CO¹³⁺ at a bond length of 0.3 in a magnetic field of 30: a two-sided bound from Temple's inequality, and the terms that raise the lower bound

An electron moves around two fixed nuclei on the z axis: A, of charge 8, at z = −0.15, and B, of charge 6, at z = 0.15. Its distances are a from A, b from B and ρ from the axis. A magnetic field of strength 30 is parallel to z. In the symmetric gauge, and with spin left out, it adds 30²/8 times the squared distance from the axis. E is the lowest level with angular momentum 0 about the z axis. In atomic units, without the constant Coulomb energy between A and B,
  H = −∇²/2 + V, with V = −8/a − 6/b + 225ρ²/2.
The task is to bound E from both sides, without a basis set. Proved bounds are rounded outwards at each step, starting from unrounded values. The window and the final percentages come from the printed energies, and a number after “at most” is rounded up.

Use the prolate spheroidal coordinates λ = 10(a + b)/3 and μ = 10(a − b)/3, and let p = λ² − μ², so that λ ≥ 1, −1 ≤ μ ≤ 1 and V = 81(1 − μ²)(λ² − 1)/32 − 280λ/(3p) + 40μ/(3p). The lowest state is unique and has no nodes, so it is a function of λ and μ. With Δ = ∇²,
  |∇λ|² = 400(λ² − 1)/(9p), |∇μ|² = 400(1 − μ²)/(9p), ∇λ·∇μ = 0, Δλ = 800λ/(9p), Δμ = −800μ/(9p).

Let E₁ be the next level among states of this form, or the start of their continuum if there is none. On these states (H − E)(H − E₁) ≥ 0, as no level lies between. For a trial state with mean ⟨H⟩ < E₁ and variance σ² = ⟨H²⟩ − ⟨H⟩², that gives
  ⟨H⟩ − σ²/(E₁ − ⟨H⟩) ≤ E ≤ ⟨H⟩ (Temple's inequality).
E₁ may be replaced by a proved lower bound that is still above ⟨H⟩, but not by a variational estimate, which is too high. So first bound E₁ from below.

Share the kinetic energy between K = −κ∇²/2 − 8/a − 6/b and L = −η²∇²/2 + 225ρ²/2, with κ + η² = 1.
Take K first. Give the nuclei shares κ₁ and κ₂ of the kinetic energy, with κ₁ + κ₂ = κ. The two parts are hydrogen-like, with levels −32/(κ₁n²) and −18/(κ₂n²) for n ≥ 1. At the best split, these add up to −(8/n₁ + 6/n₂)²/(2κ). By Weyl's inequality, n₁ = n₂ = 1 bounds the lowest level, and n₁ = 2, n₂ = 1 the second. So its two lowest levels are at least K₀ = −98/κ and K₁ = −50/κ.
Now take L. This is an oscillator with frequencies 15η across the axis and 0 along it. Motion along the axis is free, so the spectrum is continuous from its lowest point. So its two lowest levels are at least L₀ = 15η and L₁ = 15η.
By Weyl's inequality, E₁ is at least K₁ + L₀ and at least K₀ + L₁. Scan η from 0 to 0.95 in steps of 0.05. Some of the results, including the best, are:
  η | K₁ + L₀ | K₀ + L₁
  0 | −50.0 | −98.0
  0.3 | −50.5 | −103.2
  0.6 | −69.2 | −144.2
  0.9 | −249.7 | −502.3
  0.15 | −49.0 | −98.1
The best is η = 0.15, which proves E₁ ≥ −49.0.

So use E₁ ≥ −49. Now take ψ = P exp(−S). For any function g,
  H(g exp(−S)) = (Wg + ∇S·∇g − Δg/2) exp(−S), with W = V + ΔS/2 − |∇S|²/2.
The variance is the mean square of Hψ/ψ − ⟨H⟩, the deviation of the local energy. Each round shows how much of it lies in a few regions, but chooses its term by scanning a fixed list of 18 terms for P and 5 for S, with S limited to three terms in all. A constant in a denominator is tried at two values, and the better is used. Terms are ranked by the lower bound that they give. The best term, one of the next four, the one with the lowest ⟨H⟩ and a few drawn at random are shortlisted and optimized more thoroughly, and the best of them is kept. A large variational calculation, which is no part of the proof, is done first to set the regions and the constants, to measure gains and to judge when to stop.
The tables below are only computed. Those of the shortlists use unrounded values, and leave out near-ties with the best. For each state that is kept, P is optimized again after S is rounded, and ⟨H⟩ and σ² are enclosed by quadrature with rigorous error bounds.

Start with S = 1.5λ + 0.9μ and P = 1.
Then ⟨H⟩ ≈ −50.391 and σ² ≤ 92.9. Temple's correction is at most 92.9/1.39 ≤ 66.9, which proves −117.3 ≤ E ≤ −50.39.

Round 1. Of five regions, which may overlap, those with the most variance are:
  region | probability | share of σ² | mean deviation there
  b < 0.12 | 3% | 63% | −30
  λ > 2.33 | 9% | 7% | 4.3
  μ > 0.7 | 2% | 56% | −39
With S = αλ + βμ, some shortlisted terms for P have these values of ∇S·∇g − Δg/2:
  g = μ²: (400(3μ² − 1) + 800β(μ − μ³))/(9p)
  g = λμ²: (400λ(2μ² − 1) + 800βλ(μ − μ³) + 400αμ²(λ² − 1))/(9p)
  g = λ²μ²: (400(μ² − λ²) + 800α(λ³μ² − λμ²) + 800β(λ²μ − λ²μ³))/(9p)
With all the parameters optimized again for each shortlisted term:
  term | its coefficient | ⟨H⟩ | σ² | lower bound
  μ² in P | 0.44 | −51.43 | 18.1 | −58.9
  λμ² in P | 0.41 | −51.55 | 19.1 | −59.0
  μ² in S | −0.34 | −51.38 | 20.7 | −60.1
  λ²μ² in P | 0.20 | −51.18 | 68.6 | −82.6
Keep μ² in P, although λμ² in P gives a lower ⟨H⟩. Rounded, S = 1.48λ + 0.36μ and P = 1 + 0.45μ².
Then ⟨H⟩ ≈ −51.427 and σ² ≤ 18.1. Temple's correction is at most 18.1/2.42 ≤ 7.48, which proves −58.91 ≤ E ≤ −51.42.

Round 2. Of five regions, which may overlap, those with the most variance are:
  region | probability | share of σ² | mean deviation there
  b < 0.12 | 9% | 18% | 1.9
  λ > 2.33 | 9% | 47% | 6.3
  μ < −0.92 | 7% | 12% | −3.5
With S = αλ + βμ, some shortlisted terms for P have these values of ∇S·∇g − Δg/2:
  g = λ: (400α(λ² − 1) − 400λ)/(9p)
  g = 1/(3 + λ − μ): (400(λ + μ)/(3 + λ − μ)² + 400α(1 − λ²)/(3 + λ − μ)² + 400β(1 − μ²)/(3 + λ − μ)² + 400(μ² − λ²)/(3 + λ − μ)³)/(9p)
  g = λ²: (400(1 − 3λ²) + 800α(λ³ − λ))/(9p)
  g = μ⁵: (2000(3μ⁵ − 2μ³) + 2000β(μ⁴ − μ⁶))/(9p)
  g = μ: (400β(1 − μ²) + 400μ)/(9p)
With all the parameters optimized again for each shortlisted term:
  term | its coefficient | ⟨H⟩ | σ² | lower bound
  λ in P | −0.21 | −51.605 | 6.67 | −54.16
  1/(3 + λ − μ) in P | −1.2 | −51.421 | 16.3 | −58.15
  λ² in P | −0.043 | −51.584 | 6.85 | −54.24
  (1 − μ²)(λ² − 1)/λ in P | −0.070 | −51.511 | 14.8 | −57.39
  μ⁵ in P | 0.030 | −51.469 | 16.6 | −58.21
  μ in P | −0.17 | −51.479 | 15.7 | −57.80
Keep λ in P. Rounded, S = 1.23λ + 0.37μ and P = 1 + 0.36μ² − 0.21λ.
Then ⟨H⟩ ≈ −51.606 and σ² ≤ 6.68. Temple's correction is at most 6.68/2.60 ≤ 2.57, which proves −54.18 ≤ E ≤ −51.60.

Round 3. Of five regions, which may overlap, those with the most variance are:
  region | probability | share of σ² | mean deviation there
  b < 0.12 | 9% | 50% | 2.3
  λ > 2.33 | 8% | 20% | 2.3
  μ > 0.7 | 8% | 27% | −0.3
With S = αλ + βμ, some shortlisted terms for P have these values of ∇S·∇g − Δg/2:
  g = μ³: (1200(2μ³ − μ) + 1200β(μ² − μ⁴))/(9p)
  g = μ²/λ: (−400/λ + 400μ²/λ³ + 400αμ²/λ² + 800βμ/λ + 1200μ²/λ − 400αμ² − 800βμ³/λ)/(9p)
With all the parameters optimized again for each shortlisted term:
  term | its coefficient | ⟨H⟩ | σ² | lower bound
  μ³ in S | −0.034 | −51.636 | 4.89 | −53.49
  μ³ in P | 0.047 | −51.632 | 4.83 | −53.47
  (1 − μ²)(λ² − 1) in S | 0.065 | −51.619 | 4.43 | −53.31
  λμ² in S | −0.16 | −51.588 | 5.32 | −53.65
  1/(3 + λ − μ) in P | −1.1 | −51.614 | 4.96 | −53.51
  μ²/λ in P | −0.024 | −51.608 | 6.58 | −54.13
Keep (1 − μ²)(λ² − 1) in S, although μ³ in S gives a lower ⟨H⟩. Rounded, S = 1.64λ + 0.36μ + 0.065(1 − μ²)(λ² − 1) and P = 1 + 0.73μ² + 0.54λ.
Then ⟨H⟩ ≈ −51.615 and σ² ≤ 4.47. Temple's correction is at most 4.47/2.61 ≤ 1.72, which proves −53.34 ≤ E ≤ −51.61.

Round 4. Of five regions, which may overlap, those with the most variance are:
  region | probability | share of σ² | mean deviation there
  b < 0.12 | 10% | 60% | 2.7
  λ > 2.33 | 7% | 2% | 0.1
  μ > 0.7 | 8% | 30% | 0.2
With S = αλ + βμ + γ(1 − μ²)(λ² − 1), some shortlisted terms for P have these values of ∇S·∇g − Δg/2:
  g = λμ: (400αμ(λ² − 1) + 400βλ(1 − μ²))/(9p)
  g = λ²μ²: (400(μ² − λ²) + 800α(λ³μ² − λμ²) + 800β(λ²μ − λ²μ³))/(9p)
  g = μ³: (1200(2μ³ − μ) + 1200β(μ² − μ⁴) + 2400γ(λ² − 1)(μ⁵ − μ³))/(9p)
With all the parameters optimized again for each shortlisted term:
  term | its coefficient | ⟨H⟩ | σ² | lower bound
  λμ in P | −0.16 | −51.650 | 2.48 | −52.59
  λ²μ² in P | no gain (meaning under about 1% of what is left to gain)
  μ³ in P | 0.10 | −51.656 | 2.19 | −52.48
Keep μ³ in P. Rounded, S = 1.64λ + 0.44μ + 0.064(1 − μ²)(λ² − 1) and P = 1 + 0.73μ² + 0.53λ + 0.1μ³.
Then ⟨H⟩ ≈ −51.6554 and σ² ≤ 2.21. Temple's correction is at most 2.21/2.65 ≤ 0.834, which proves −52.490 ≤ E ≤ −51.655.

Round 5. Of five regions, which may overlap, those with the most variance are:
  region | probability | share of σ² | mean deviation there
  a < 0.06 | 7% | 19% | 0.7
  b < 0.12 | 9% | 47% | 1.2
  μ > 0.7 | 7% | 30% | −0.2
With S = αλ + βμ + γ(1 − μ²)(λ² − 1), some shortlisted terms for P have these values of ∇S·∇g − Δg/2:
  g = λ²: (400(1 − 3λ²) + 800α(λ³ − λ) − 1600γ(λ² − λ⁴ − λ²μ² + λ⁴μ²))/(9p)
  g = μ⁵: (2000(3μ⁵ − 2μ³) + 2000β(μ⁴ − μ⁶) + 4000γ(λ² − 1)(μ⁷ − μ⁵))/(9p)
  g = λμ⁴: (1200λ(3μ⁴ − 2μ²) + 1600βλ(μ³ − μ⁵) + 2400γλ(λ² − 1)(μ⁶ − μ⁴) + 400αμ⁴(λ² − 1))/(9p)
  g = 1/λ: (400/λ³ + 400α/λ² + 800γ/λ − 400α − 800γλ − 800γμ²/λ + 800γλμ²)/(9p)
  g = μ⁴: (800(5μ⁴ − 3μ²) + 1600β(μ³ − μ⁵) + 3200γ(λ² − 1)(μ⁶ − μ⁴))/(9p)
  g = μ: (400β(1 − μ²) + 800γ(λ² − 1)(μ³ − μ) + 400μ)/(9p)
With all the parameters optimized again for each shortlisted term:
  term | its coefficient | ⟨H⟩ | σ² | lower bound
  λ² in P | no gain
  μ⁵ in P | −0.025 | −51.6570 | 2.08 | −52.440
  λμ⁴ in P | 0.071 | −51.6588 | 0.677 | −51.913
  1/λ in P | no gain
  μ⁴ in P | 0.080 | −51.6598 | 0.436 | −51.824
  μ in P | −0.071 | −51.6548 | 2.13 | −52.459
Keep μ⁴ in P. Rounded, S = 1.63λ + 0.47μ + 0.066(1 − μ²)(λ² − 1) and P = 1 + 0.62μ² + 0.506λ + 0.145μ³ + 0.08μ⁴.
Then ⟨H⟩ ≈ −51.6597 and σ² ≤ 0.443. Temple's correction is at most 0.443/2.65 ≤ 0.168, which proves −51.828 ≤ E ≤ −51.659.

Round 6. Of five regions, which may overlap, those with the most variance are:
  region | probability | share of σ² | mean deviation there
  b < 0.12 | 8% | 19% | −0.20
  λ > 2.33 | 8% | 21% | 0.4
  μ < −0.92 | 8% | 23% | 0.7
With S = αλ + βμ + γ(1 − μ²)(λ² − 1), some shortlisted terms for P have these values of ∇S·∇g − Δg/2:
  g = λ³: (1200(λ − 2λ³) + 1200α(λ⁴ − λ²) − 2400γ(λ³ − λ⁵ − λ³μ² + λ⁵μ²))/(9p)
  g = 1/(3 + λ): (−400α(λ² − 1)/(3 + λ)² + 400λ/(3 + λ)² − 800γλ(1 − μ²)(λ² − 1)/(3 + λ)² − 400(λ² − 1)/(3 + λ)³)/(9p)
With all the parameters optimized again for each shortlisted term:
  term | its coefficient | ⟨H⟩ | σ² | lower bound
  (1 − μ²)(λ² − 1)/λ in P | −0.057 | −51.6603 | 0.339 | −51.788
  λ³ in P | −0.0094 | −51.6609 | 0.283 | −51.767
  1/(1 + λ − μ) in P | −0.029 | −51.6599 | 0.427 | −51.821
  λ² in P | −0.062 | −51.6608 | 0.218 | −51.743
  1/(3 + λ) in P | −2.0 | −51.6595 | 0.248 | −51.753
Keep λ² in P, although λ³ in P gives a lower ⟨H⟩. Rounded, S = 1.47λ + 0.466μ + 0.046(1 − μ²)(λ² − 1) and P = 1 + 0.5μ² + 0.27λ + 0.12μ³ + 0.068μ⁴ − 0.062λ².
Then ⟨H⟩ ≈ −51.66073 and σ² ≤ 0.224. Temple's correction is at most 0.224/2.66 ≤ 0.0843, which proves −51.7451 ≤ E ≤ −51.6607.

Round 7. Of five regions, which may overlap, those with the most variance are:
  region | probability | share of σ² | mean deviation there
  b < 0.12 | 8% | 22% | 0.19
  λ > 2.33 | 7% | 21% | −0.10
  μ < −0.92 | 8% | 19% | 0.42
With S = αλ + βμ + γ(1 − μ²)(λ² − 1), some shortlisted terms for P have these values of ∇S·∇g − Δg/2:
  g = μ²/λ: (400(4μ² − 1)/λ − 400μ²(λ² − 1)/λ³ + 800β(μ − μ³)/λ + 2400γ(λ² − 1)(μ⁴ − μ²)/λ − 400αμ²(λ² − 1)/λ²)/(9p)
With all the parameters optimized again for each shortlisted term:
  term | its coefficient | ⟨H⟩ | σ² | lower bound
  λ³ in P | 0.0037 | −51.6605 | 0.213 | −51.740
  μ²/λ in P | no gain
  λ²μ² in P | 0.039 | −51.6617 | 0.144 | −51.716
  μ⁵ in P | 0.014 | −51.6608 | 0.165 | −51.723
  λμ⁴ in P | −0.047 | −51.6614 | 0.139 | −51.714
  1/λ in P | no gain
Keep λμ⁴ in P, although λ²μ² in P gives a lower ⟨H⟩. Rounded, S = 1.44λ + 0.466μ + 0.056(1 − μ²)(λ² − 1) and P = 1 + 0.485μ² + 0.237λ + 0.116μ³ + 0.117μ⁴ − 0.053λ² − 0.048λμ⁴.
Then ⟨H⟩ ≈ −51.66140 and σ² ≤ 0.140. Temple's correction is at most 0.140/2.66 ≤ 0.0527, which proves −51.7141 ≤ E ≤ −51.6613.
Only seven rounds were planned, so stop here.

The window is 0.053 wide, at most 8.0×10⁻⁴ of the binding energy below the continuum at 15. The large variational calculation gives E ≈ −51.6624 and E₁ ≤ −28.7 (computed). So 98% of the window lies below E, and a better bound on E₁ could cut Temple's correction by at most 89%.